Ground-space overlaps and the gap of an AKLT chain with biaxial anisotropy

On an infinite chain with the Cartesian spin-1 states |x⟩, |y⟩, |z⟩, Ω has amplitudes ⋯A(s₁)A(s₂)⋯, where
A(x) = [[0,1], [1,0]]
A(y) = [[0,3], [−3,0]]
A(z) = [[5,0], [0,−5]]
In H = Σhᵢ, each h projects 2 adjacent sites on the kernel of their density matrix in Ω. Bound the bulk gap Δ.

All bounds are rounded outwards (lower ones down, upper ones up). Percentages come from the printed bounds.

The entries of A(s₁)A(s₂) give the 2-site states that occur in Ω:
(1,1): |xx⟩ − 3|xy⟩ + 3|yx⟩ − 9|yy⟩ + 25|zz⟩
(1,2): −5|xz⟩ − 15|yz⟩ + 5|zx⟩ + 15|zy⟩
(2,1): 5|xz⟩ − 15|yz⟩ − 5|zx⟩ + 15|zy⟩
(2,2): |xx⟩ + 3|xy⟩ − 3|yx⟩ − 9|yy⟩ + 25|zz⟩
They span 4 of 9 dimensions. Products of length 2 span all 2×2 matrices and 3 sites have exactly 4 zero-energy states. So on any longer stretch those differ only by their end indices, and Ω is the infinite chain's only one.

Lower bounds. Let εₘ be the least nonzero level of m consecutive terms with open ends. Terms more than 1 apart commute, so their products are ≥ 0, and ‖h‖ ≤ 1. Squaring the block and adding its translates, as Knabe did, then gives Δ ≥ (mεₘ − 1)/(m − 1), which no length below makes positive. A semidefinite program also finds a γ for which H² − γH splits into positive m-term pieces and positive distant products, so Δ ≥ γ.
m | largest matrix | εₘ ≥ | unknowns in the program | γ | seconds
2 | 7 | 1/2 | 6 | none | 0.01
3 | 21 | 0.2936 | 78 | 0.00102 | 0.03
4 | 61 | 0.1921 | 780 | 0.00141 | 0.3
5 | 183 | 0.1353 | 7260 | 0.00158 | 70
6 | 547 | 0.1005 | – | not run | 1

The transfer map E(X) = ΣA(s)XA(s)ᵀ is [[25,10], [10,25]] on X₁₁,X₂₂ and [[−25,−8], [−8,−25]] on X₁₂,X₂₁. From (x + 33)(x + 17)(x − 15)(x − 35) = 0 its top eigenvalue is λ = 35, with left eigenvector L = diag(1, 1) and right R = diag(1, 1). The next in modulus is −33, so the correlation length is 17.0.

Inner products of n-site ground states are entries of Eⁿ, here block by block:
E²: [[725,500], [500,725]]; [[689,400], [400,689]]
E³: [[23125,19750], [19750,23125]]; [[−20425,−15512], [−15512,−20425]]
They fix δ = ‖G_XY G_YZ − G_XYZ‖, where G projects on the zero-energy states of adjacent stretches X, Y, Z. Following Fannes, Nachtergaele and Werner, cover the chain by blocks XY of m terms, s = |X| = |Z| sites apart. Each is at least εₘ(1 − G), and those projectors add up to an operator with gap at least 1 − 2δ. Averaging over the s placements gives Δ ≥ (s/m)εₘ(1 − 2δ):
2+1+2 sites: δ ≤ 0.666, no bound
2+2+2 sites: δ ≤ 0.497, Δ ≥ (2/3)·0.2936·0.006 ≥ 0.00117
3+2+3 sites: δ ≤ 0.595, no bound
3+3+3 sites: δ ≤ 0.493, Δ ≥ (3/5)·0.1353·0.014 ≥ 0.00113
4+3+4 sites: δ ≤ 0.561, no bound
Nachtergaele's martingale method instead sorts an excitation by the leftmost site Z at which it leaves the ground space. If YZ has n sites and m terms, X is infinite and δ√n < 1, then Δ ≥ εₘ(1 − δ√n)²/m:
∞+2+1 sites: δ ≤ 0.544, δ√3 ≤ 0.943, Δ ≥ 1/2·0.057²/2 ≥ 0.000812
∞+3+1 sites: δ ≤ 0.456, δ√4 ≤ 0.912, Δ ≥ 0.2936·0.088²/3 ≥ 0.000757
∞+4+1 sites: δ ≤ 0.395, δ√5 ≤ 0.884, Δ ≥ 0.1921·0.116²/4 ≥ 0.000646
∞+5+1 sites: δ ≤ 0.349, δ√6 ≤ 0.855, Δ ≥ 0.1353·0.145²/5 ≥ 0.000568
∞+6+1 sites: δ ≤ 0.313, δ√7 ≤ 0.829, Δ ≥ 0.1005·0.171²/6 ≥ 0.000489

One site has density matrix [[1,0,0], [0,9,0], [0,0,25]]/35. A single mode Σₓe^(ikx)(Oₓ − ⟨O⟩)Ω is orthogonal to Ω, so Δ is at most its energy f/S, where f and S are the Fourier sums over all x of ⟨O₀†HOₓ⟩ and of the connected Cₓ = ⟨O₀†Oₓ⟩. Leaving out each O that repeats a bound:
O | ⟨O⟩ | C₀, C₁, C₂ | f | k | S | Δ ≤
|x⟩⟨x| | 1/35 | 34/1225, 0, 0 | 0.02939 − 0.02612 cos k | 0 | 34/1225 | 0.118
|x⟩⟨y| | 0 | 9/35, −9/1225, −27/8575 | 9162/34643 − (114516/866075) cos k | 0 | 81/350 | 4/7
|x⟩⟨z| | 0 | 5/7, −1/49, 17/1715 | 0.735 + 0.286 cos k | π | 50/63 | 0.566
|y⟩⟨y| | 9/35 | 234/1225, 0, 0 | 0.308 − 0.0739 cos k | 0 | 234/1225 | 1.23
|y⟩⟨z| | 0 | 5/7, −9/49, 297/1715 | 0.856 + 0.165 cos k | π | 50/7 | 0.0968
|z⟩⟨x| | 0 | 1/35, −1/49, 17/1715 | 0.01290 − 0.01126 cos k | π | 34/315 | 0.224
|z⟩⟨y| | 0 | 9/35, −9/49, 297/1715 | 0.116 + 0.0162 cos k | π | 234/35 | 0.0150
|z⟩⟨z| | 5/7 | 10/49, 0, 0 | 11170/34643 − (2970/34643) cos k | 0 | 10/49 | 820/707
Optimizing a plane wave of one tensor that replaces the A's on 1, 2, 3, 4, 5 sites (8, 24, 72, 216, 648 parameters, 2 s) gives Δ ≤ 0.00173, 0.00173, 0.00173, 0.00173, 0.00173 at k = π.

So 0.00158 ≤ Δ ≤ 0.00173, a width of 8.7% of the upper bound. Overlapping blocks reach 68% of the upper bound, and the martingale method 47%.